Two electrons in an elliptic quantum dot

Two electrons in a trap with frequencies 1 and 3 have the relative Hamiltonian H = p² + ¼[x² + 9y²] + λ/r on ℝ², in oscillator units, with λ = 6. E₁ ≤ E₂ ≤ … are its singlet levels that are even in x and even in y.

Bounds, including ρ, are rounded outwards (lower ones down, upper ones up). Gaps come from the printed numbers.

At λ = 0, the levels (i + ½) + 3(j + ½), with i even and j even, begin with 2 at (0, 0), 4 at (2, 0), 6 at (4, 0), 8 at (0, 2), 8 at (6, 0) and 10 at (2, 2). The tangent 6/r ≥ 9/2.32 − 3r²/2.32³ takes 0.9610 off each squared trap frequency, leaving modes 0.1975 and 2.8353. So E₁ ≥ 5.395 from 3.8793 + 0.5 × 0.1975 + 0.5 × 2.8353 and E₂ ≥ 5.790 from 3.8793 + 2.5 × 0.1975 + 0.5 × 2.8353.

Trial functions are rᵏ cos lθ exp(−0.425r²), with θ the angle from the x axis and |l| ≤ k ≤ D, where the two lowest powers of l = 0 enter only as 1 + λr to keep ⟨H²⟩ finite. H sends rᵏ to (l² − k²)rᵏ⁻² + λrᵏ⁻¹ + (1.7k + 1.7)rᵏ + (1.5275 − 2 cos²θ)rᵏ⁺², and between l = 0, 2 and 4, cos²θ has diagonal 1/2, 1/2, 1/2 and couplings √(1/8) and 1/4.

Levels rise with λ, and if Eₙ₊₁ ≥ ρ, a state with mean η < ρ and variance σ² proves Eₙ ≥ η − σ²/(ρ − η). So start from E₆ ≥ 10, and raise λ while the Ritz value of E₅ (D = 28) stays under that.
λ | Ritz values just below η | η − σ²/(ρ − η) | from here on
2.3 | 4.30, 5.87, 7.48, 9.14 | 9.9418 − (4.9×10⁻⁷)/(10 − 9.9418) | E₅ ≥ 9.941
3.8 | 5.17, 6.81, 8.39 | 9.8926 − (1.2×10⁻⁶)/(9.941 − 9.8926) | E₄ ≥ 9.892

At λ = 6, take ρ = 9.892. On the lowest three Ritz vectors, each negative eigenvalue μ of H − ρ against (H − ρ)² gives one of Lehmann's lower bounds ρ + 1/μ, from E₃ down. E₁'s gap is relative to its Coulomb shift 4.22.
D | functions | E₃ | E₂ | E₁ | σ² for E₁ | gap | time
4 | 8 | [6.85, 11.70] | [4.74, 9.07] | ≤ 6.447 | 1.2 | – | 9 ms
6 | 15 | [7.73, 10.58] | [6.15, 8.30] | ≤ 6.268 | 0.39 | – | 9 ms
8 | 24 | [7.93, 9.97] | [6.21, 8.02] | ≤ 6.228 | 0.097 | – | 10 ms
12 | 48 | [8.21, 9.60] | [7.74, 7.92] | [6.2179, 6.2192] | 0.0029 | 0.031% | 30 ms
16 | 80 | [9.475, 9.560] | [7.9118, 7.9131] | [6.219020, 6.219036] | 5.3×10⁻⁵ | 0.00038% | 40 ms
24 | 168 | [9.558065, 9.558125] | [7.91291616, 7.91291653] | [6.219033333, 6.219033336] | 8.9×10⁻⁹ | 7.1×10⁻⁸% | 0.11 s
Neither 4 nor 5.790 could have served as Temple's ρ for E₁. E₁'s trial state has weights 0.4369, 0.4371, 0.1050, 0.0181, 0.0026, 0.0003 in l = 0, 2, 4, 6, 8, 10, and under 0.0001 in each other l.